The 4dπ level of FN¹⁵⁺ at R = 0.6 bohr

An electron in ℝ³ has H = −½Δ − 9/r_A − 7/r_B in atomic units, with A and B fixed 0.6 apart. In ξ = (r_A+r_B)/0.6 and η = (r_B−r_A)/0.6, 4dπ has axial angular momentum m = 1, one node in ξ and one node in η. We enclose the 4dπ eigenvalue E.

Bounds are rounded outwards (lower ones down, upper ones up). Gaps and percentages come from the printed numbers, unless stated otherwise.

At R = 0 the level is the 4d state of charge 16, at −8. 3pπ and 4dπ never cross, so at large R they end at −9/2 (n = 3 on A) and −49/18 (n = 3 on B), 4dπ with parabolic numbers n₁ = 1, n₂ = 0.

With E = −(50/9)p², 2r_Ar_B(H−E) splits into
X = −∂(ξ²−1)∂ + 1/(ξ²−1) + p²(ξ²−1) − 9.6ξ on ξ > 1 and Y = −∂(1−η²)∂ + 1/(1−η²) + p²(1−η²) − 1.2η on |η| < 1.
Let α be X's second eigenvalue, and β Y's second. Both grow with p, and they cancel at the p of 4dπ. So any p and λ with α ≥ λ ≥ −β prove E ≥ −(50/9)p², and the reverse inequalities prove the reverse.

For a lower bound take p = 1.21 and λ = −6.8, and put ν = 9.6/2p = 480/121 and x = 2.42(ξ−1). Expand in Laguerre functions, f = √x e^(−x/2) Σ cₖLₖ⁽¹⁾(x), whose squared norms go as the binomials C(k+1,1). X is the diagonal 4.84(k+1) − ν(ν−1) − 9.6, plus D†D with D = x d/dx + x/2 − 359/121, minus 1.21/(x+4.84). D†D is a sum of squares that link neighbouring k. The last term is −1/4 plus more squares, since f²x/(x+4.84) is the minimum of (f−d)² + xd²/4.84 over a second series d with coefficients dₖ. Dropping the squares that reach k ≥ 3 can only lower X + 6.8. It leaves a diagonal tail ≥ 4.54 and this form, exact in the proof and rounded here:
−9.980c₀² − 10.28c₁² − 0.8991c₂² + (2.467c₀ + 2c₁)² + 2(1.467c₁ + 3c₂)² + 0.25(c₀ − d₀)² + 0.5(c₁ − d₁)² + 0.75(c₂ − d₂)² + 0.1033(d₀ − d₁)² + 0.3099(d₁ − d₂)².
Gaussian elimination, here and below on the exact form, gives the pivots 0.353 (d₀), −3.82 (c₀), 0.884 (d₁), 4.50 (c₁), 0.942 (d₂), 0.497 (c₂). Each negative one counts an eigenvalue under λ, and with one negative pivot, α ≥ −6.8.

On series Σ (2l+1)uₗPₗ⁽¹⁾(η) of associated Legendre functions, Y − 6.8 has the form Σ C(l+1,2)[(2l+1)(l²+l−8)uₗ² + 1.2(l+2)(uₗ−uₗ₊₁)² + 1.4641(l+2)(l+3)(uₗ−uₗ₊₂)²/(2l+3)]. Dropping the squares that reach l ≥ 6 leaves a tail ≥ 34 and this symmetric 5×5 band matrix:
l | diagonal | to l+1 | to l+2 | pivot
1 | −10.89 | −3.6 | −3.514 | −10.9
2 | 0.5494 | −14.4 | −12.55 | 1.74
3 | 251.2 | −36 | −29.28 | 152
4 | 1201 | −72 | – | 996
5 | 3731 | – | – | 3716
With one negative pivot, β ≥ 6.8 and E ≥ −(50/9)(1.21)² ≥ −8.14.

For an upper bound keep every square, but set the coefficients with k ≥ 3 or l ≥ 6 to zero, which can only raise α and β. At p = 1.2, λ = −6.9 and ν = 4, X + 6.9 gives
−10.15c₀² − 10.7c₁² − 1.65c₂² + (2.5c₀ + 2c₁)² + 2(1.5c₁ + 3c₂)² + 3(0.5c₂)² + 0.25(c₀ − d₀)² + 0.5(c₁ − d₁)² + 0.75(c₂ − d₂)² + 0.1042(d₀ − d₁)² + 0.3125(d₁ − d₂)² + 0.625d₂²,
with pivots 0.354 (d₀), −3.83 (c₀), 0.887 (d₁), 4.43 (c₁), 1.57 (d₂), −0.489 (c₂), so α < −6.9. Y − 6.9 gives Σ C(l+1,2)[(2l+1)(l²+l−8.1)uₗ² + 1.2(l+2)(uₗ−uₗ₊₁)² + 1.44(l+2)(l+3)(uₗ−uₗ₊₂)²/(2l+3)]:
l | diagonal | to l+1 | to l+2 | pivot
1 | −11.24 | −3.6 | −3.456 | −11.2
2 | −1.157 | −14.4 | −12.34 | −0.00453
3 | 246.5 | −36 | −28.8 | 39274
4 | 1246 | −72 | – | 1525
5 | 3933 | – | – | 3932
With 2 negative pivots, β < 6.9 and E < −8.00.

Keeping N Laguerre and L Legendre terms, and tuning p, gives these bounds on E. The spreads are the distances between the two bounds on α, and on β, at the true p.
N | L | α spread | β spread | lower | upper | gap/(−E) | time
0 | 0 | – | – | −12.6 | none | – | 6 ms
3 | 3 | 0.04 | 0.8 | −8.63 | −8.04 | 7.3% | 9 ms
3 | 5 | 0.04 | 0.0005 | −8.082 | −8.053 | 0.36% | 8 ms
4 | 5 | 0.0005 | 0.0005 | −8.07236 | −8.07173 | 0.0078% | 8 ms
5 | 7 | 2×10⁻⁵ | 5×10⁻⁸ | −8.071928 | −8.071912 | 0.00020% | 7 ms
6 | 7 | 2×10⁻⁶ | 5×10⁻⁸ | −8.0719219 | −8.0719204 | 1.9×10⁻⁵% | 8 ms
8 | 7 | 4×10⁻⁸ | 5×10⁻⁸ | −8.071921257 | −8.071921200 | 7.1×10⁻⁷% | 8 ms
The first row, with no squares, solves 8p + 4.8/p − 23.04/p² = 5.05. With long cuts but one whole group of squares omitted, the bound is −10.8 without D†D (34% too low), −8.89 without 1.2(1−η) (10% too low), −8.66 without p²(1−η²) (7.3% too low) and −8.128 without the differences of the dₖ (0.69% too low).

Uncertified, the eigenfunctions of X and Y for 4dπ have ⟨ξ⟩ = 2.632, ⟨ξ²⟩ = 9.368, ⟨η⟩ = −0.045 and ⟨η²⟩ = 0.431. So ⟨1/r_A⟩ = (10/3)(2.632 − 0.045)/(9.368 − 0.431) = 0.965, ⟨1/r_B⟩ = (10/3)(2.632 + 0.045)/(9.368 − 0.431) = 0.998. Their unrounded values give ⟨−½Δ⟩ = 7.60 and, by the virial theorem, dE/dR = 0.78.

Going through the components of 4d, cuts that reach a gap of 0.01% before rounding give:
level | ξ, η nodes | p | N | L | E
4dσ | 1, 2 | 1.3 | 4 | 7 | [−9.7918, −9.7914]
4dπ | 1, 1 | 1.2 | 4 | 5 | [−8.0724, −8.0717]
4dδ | 1, 0 | 1.1 | 4 | 4 | [−7.0621, −7.0617]
This proves 4dσ < 4dπ < 4dδ.